Weighted Anderson clusters for the spin-½ Heisenberg double comb

Each cell n ∈ ℤ has spins aₙ, bₙ and cₙ of length ½ (ħ = 1), and

H = Σₙ [bₙ·bₙ₊₁ − 2 (aₙ·bₙ + bₙ·cₙ)].

Bound the ground-state energy per cell, e, by sharing each coupling among its copies in a finite cluster, equally and then optimally.

Gaps and percentage ranges come from the printed, rounded bounds, and the ranges are rounded outwards (lower ends down, upper ends up).

If the translates of K add up to H, then e is at least K's lowest level. All bounds are verified and rounded outwards. On the consecutive sites b₁, c₁, a₂, b₂, c₂, a₃, b₃, c₃, a₄, b₄ (written b₁…b₄), equal shares give

K = (1/3) (b₁·b₂ + b₂·b₃ + b₃·b₄) − (2/3) (a₂·b₂ + a₃·b₃ + a₄·b₄ + b₁·c₁ + b₂·c₂ + b₃·c₃).

The lowest sectors of K begin at −1.391 for total spin 0 (42 multiplets), −1.363 for 1 (90), −1.304 for 2 (75) and −1.206 for 3 (35). So e ≥ −1.391.

The lowest multiplet has ⟨b₁·b₂⟩ = −0.46, ⟨b₂·b₃⟩ = −0.32 and ⟨b₃·b₄⟩ = −0.46. To first order, moving part of a positive coupling to a copy with a higher mean raises the level. Optimizing and rounding gives

K = 0.25 b₁·b₂ + 0.5 b₂·b₃ + 0.25 b₃·b₄ − 0.75 a₂·b₂ − a₃·b₃ − 0.25 a₄·b₄ − 0.25 b₁·c₁ − b₂·c₂ − 0.75 b₃·c₃.

The lowest sectors of K begin at −1.379 for total spin 0, −1.362 for 1, −1.314 for 2 and −1.222 for 3. So e ≥ −1.379.

Matrix-product states of bond dimension χ give e ≤ −1.304 (χ = 2), −1.325 (χ = 4), −1.334 (χ = 8), −1.336 (χ = 16) and −1.337 (χ = 32 to 48). For 13 of the 28 clusters tried, picked by their results, the table has the lower bound with equal shares, that level's total spin, and the bound with optimized shares. A gap is the distance to −1.337 as a fraction of |e| ≈ 1.337.

cluster | spins | states | equal shares | total spin | gap | optimized | gap | time
b₁…b₂ | 4 | 16 | −1.542 | 0 | 15% | −1.542 | 15% | 0.01 s
a₁…b₂ | 5 | 32 | −1.486 | ½ | 11% | −1.483 | 11% | 0.03 s
a₁…c₂ | 6 | 64 | −1.483 | 0 | 11% | −1.483 | 11% | 0.02 s
b₁…b₃ | 7 | 128 | −1.405 | ½ | 5.1% | −1.404 | 5.0% | 0.03 s
a₁…b₃ | 8 | 256 | −1.391 | 1 | 4.0% | −1.390 | 4.0% | 0.1 s
a₁…c₃ | 9 | 512 | −1.379 | 3/2 | 3.1% | −1.379 | 3.1% | 0.07 s
a₁…a₄ | 10 | 1024 | −1.379 | degenerate | 3.1% | −1.379 | 3.1% | 0.1 s
a₁…b₄ | 11 | 2048 | −1.379 | ½ | 3.1% | −1.370 | 2.5% | 0.8 s
b₁…c₄ | 11 | 2048 | −1.379 | ½ | 3.1% | −1.370 | 2.5% | 0.8 s
c₁…a₅ | 11 | 2048 | −1.379 | degenerate | 3.1% | −1.379 | 3.1% | 0.3 s
a₁…c₄ | 12 | 4096 | −1.376 | 0 | 2.9% | −1.368 | 2.3% | 3 s
a₁…a₅ | 13 | 8192 | −1.376 | ½ | 2.9% | −1.368 | 2.3% | 8 s
a₁…b₅ | 14 | 16384 | −1.366 | 1 | 2.2% | −1.357 | 1.5% | 6 s

So −1.357 ≤ e ≤ −1.337. The lower bound comes from the row a₁…b₅, whose shares are listed below. On a₁…b₄ optimizing gains 0.009. With the rest kept equal, reweighting bₙ·bₙ₊₁ alone recovers 86% of the unrounded gain; aₙ·bₙ and bₙ·cₙ alone, 3% (separate gains need not add up).

On a₁…b₅, the rounded shares below, listed from left to right, prove e ≥ −1.357. At the optimum, some state of the lowest level gives all copies of a term one mean. The means are uncertified.

term | copies' means at equal shares | new shares | common mean at the optimum | trial state
bₙ·bₙ₊₁ | −0.41, −0.35, −0.34, −0.45 | 0.2, 0.36, 0.32, 0.12 | −0.379 | −0.356
aₙ·bₙ | 0.24, 0.24, 0.24, 0.24, 0.24 | −0.25, −0.48, −0.73, −0.35, −0.19 | 0.244 | 0.245
bₙ·cₙ | 0.25, 0.24, 0.24, 0.24 | −0.27, −0.54, −0.81, −0.38 | 0.245 | 0.245

The classical energy is −1.25, so fluctuations deepen it by 6.9 to 8.6%. Linear spin-wave theory gives −1.3292, above [−1.357, −1.337].

With coupling J on aₙ·bₙ and bₙ·cₙ, the cluster b₁…b₄ has these rounded best shares. The upper bounds use χ ≤ 16.

J | equal-share bound | shares of bₙ·bₙ₊₁ | aₙ·bₙ | bₙ·cₙ | e ≥ | e ≤
−0.5 | −0.684 | 0.25, 0.5, 0.25 | −0.2, −0.25, −0.05 | −0.05, −0.25, −0.2 | −0.666 | −0.623
−1 | −0.909 | 0.25, 0.5, 0.25 | −0.45, −0.4, −0.15 | −0.15, −0.4, −0.45 | −0.896 | −0.852
−3 | −1.884 | 0.25, 0.5, 0.25 | −1.25, −1.25, −0.5 | −0.5, −1.25, −1.25 | −1.872 | −1.830
−4 | −2.380 | 0.25, 0.5, 0.25 | −1.75, −1.5, −0.75 | −0.75, −1.5, −1.75 | −2.368 | −2.326